The mixture A₃B₃C₂ in a one-dimensional trap, with contact forces

Three bosons A of mass 2, three bosons B of mass 1 and two bosons C of mass 3 move in ℝ, each with p²/2m + ½mx² (ħ = ω = 1). A pair at distance r has V = 0.5δ(r) for AA, V = −0.75δ(r) for AB, V = −0.5δ(r) for AC, V = 0 for BB, V = −0.75δ(r) for BC and V = −0.25δ(r) for CC. E is the ground-state energy.

Bounds, including those on the pairs' levels, are rounded outwards (lower ones down, upper ones up). The gap and percentages come from the printed numbers.

The total mass is 6 + 3 + 6 = 15. Post's identity makes H − 1/2 a sum of pair terms ½wp² + ½kr² + V, with k = mm′/15 and w = (m + m′)²/(15mm′). For gδ(r) the lowest level is η√(wk), where 2Γ(¾ − η/2)/Γ(¼ − η/2) = −γ and γ = g/(w³k)^¼.
pair | number | k | w | √(wk) | γ | η | level ≥
AA | 3 | 4/15 | 4/15 | 0.2667 | 1.875 | 1.0662 | 0.2843
AB | 9 | 2/15 | 3/10 | 0.2000 | −3.06186 | −4.6613 | −0.9323
AC | 6 | 2/5 | 5/18 | 0.33333 | −1.643168 | −1.26992 | −0.4234
BB | 3 | 1/15 | 4/15 | 0.1333 | 0 | 0.5000 | 0.0666
BC | 6 | 1/5 | 16/45 | 0.26667 | −2.4357 | −2.92591 | −0.7803
CC | 1 | 3/5 | 4/15 | 0.40000 | −0.765466 | −0.08702 | −0.0349
So E ≥ 0.5 + 3 × 0.2843 − 9 × 0.9323 − 6 × 0.4234 + 3 × 0.0666 − 6 × 0.7803 − 0.0349 = −14.0951.

The internal kinetic energy of A₃, B₃ and C₂ can be reshared, since any normalized mix of pᵢ − P/N, pⱼ − P′/N′ and two species' relative momentum is conjugate to r, with P and P′ their total momenta. A share s from N bosons of total mass M gives like pairs w = 4s/M, and n unlike pairs √w = Σ√(s(N − 1)²/Mn) + √((M + M′)²/15MM′n). A gives 0.057 (was 2/5) to AA, 0.559 (was 1/5) to AB and 0.384 (was 2/5) to AC; B gives 0.549 (was 2/5) to AB, 0.002 (was 1/5) to BB and 0.449 (was 2/5) to BC; C gives 0.372 (was 2/5) to AC, 0.442 (was 1/5) to BC and 0.186 (was 2/5) to CC (0.13 s to optimize).
pair | w, rounded down | √(wk) | γ | η | level ≥
AA | 0.057 × 2/3 ≥ 0.038000 | 0.1007 | 8.084 | 1.3681 | 0.1377
AB | [√(0.559 × 2/27) + √(0.549 × 4/27) + √(1/30)]² ≥ 0.45057 | 0.24510 | −2.256861 | −2.50024 | −0.6129
AC | [√(0.384 × 1/9) + √(0.372 × 1/36) + √(2/45)]² ≥ 0.26939 | 0.32826 | −1.68139 | −1.33636 | −0.4387
BB | 0.002 × 4/3 ≥ 0.0026666 | 0.01333 | 0 | 0.5000 | 0.0066
BC | [√(0.449 × 2/9) + √(0.442 × 1/36) + √(1/20)]² ≥ 0.42287 | 0.29082 | −2.138694 | −2.23580 | −0.6503
CC | 0.186 × 2/3 ≥ 0.12400 | 0.2728 | −1.35936 | −0.8173 | −0.2230
Now E ≥ 0.5 + 3 × 0.1377 − 9 × 0.6129 − 6 × 0.4387 + 3 × 0.0066 − 6 × 0.6503 − 0.2230 = −11.3402.

From above take exp(−½Σar²), with a = 0.14 for AA, 0.76 for AB, 1.5 for AC, 0.18 for BB, 1.1 for BC and 1.8 for CC. A pair has ⟨r²⟩ = (1/2)R and ⟨δ⟩ = 1/√(πR), where R is its resistance in a network of conductances a. Modes within A have stiffness 3 × 0.14 + 3 × 0.76 + 2 × 1.5 = 5.7, within B have stiffness 3 × 0.76 + 3 × 0.18 + 2 × 1.1 = 5.02 and within C have stiffness 3 × 1.5 + 3 × 1.1 + 2 × 1.8 = 11.4. Energies are rounded up.
pair | R | (1/4)a(1/m + 1/m′) | (1/4)kR | ⟨V⟩ | all such pairs
AA | 2/5.7 ≈ 0.3509 | 0.0350 | 0.0234 | 0.4763 | 1.6041
AB | (2/3)/5.7 + (2/3)/5.02 + 1/10.65 ≈ 0.3437 | 0.2850 | 0.0115 | −0.7217 | −3.8268
AC | (2/3)/5.7 + (1/2)/11.4 + 1/12.36 ≈ 0.2417 | 0.3125 | 0.0242 | −0.5737 | −1.4220
BB | 2/5.02 ≈ 0.3984 | 0.0900 | 0.0067 | 0 | 0.2901
BC | (2/3)/5.02 + (1/2)/11.4 + 1/10.4864 ≈ 0.27202 | 0.3667 | 0.0137 | −0.8113 | −2.5854
CC | 2/11.4 ≈ 0.1754 | 0.3000 | 0.0264 | −0.3367 | −0.0103
With the centre of mass, E ≤ −5.4503.

So −11.3402 ≤ E ≤ −5.4503. The gap 5.8899 is 35% of the trial state's Σ|⟨V⟩| = 16.6, and resharing closed 32% of Post's. Gaussians of the unrounded widths overshoot the reshared levels by totals of 1.1672 for AA, 2.0741 for AB, 1.0068 for AC, 0.0053 for BB, 1.4480 for BC and 0.0894 for CC, leaving 0.0991 for the trial state's extra kinetic energy and rounding. Attraction wins, as E is below the free 4. Without the trap this state has internal energy −6.397 or less, so some of the atoms bind by themselves.

Changing only AB gives:
V for AB | A's share to AB | Post | reshared | upper
0.75δ(r) | 0.09 | −3.557 | −1.826 | 3.327
−0.375δ(r) | 0.313 | −7.653 | −6.302 | −2.538
−1.5δ(r) | 0.81 | −39.443 | −25.620 | −13.465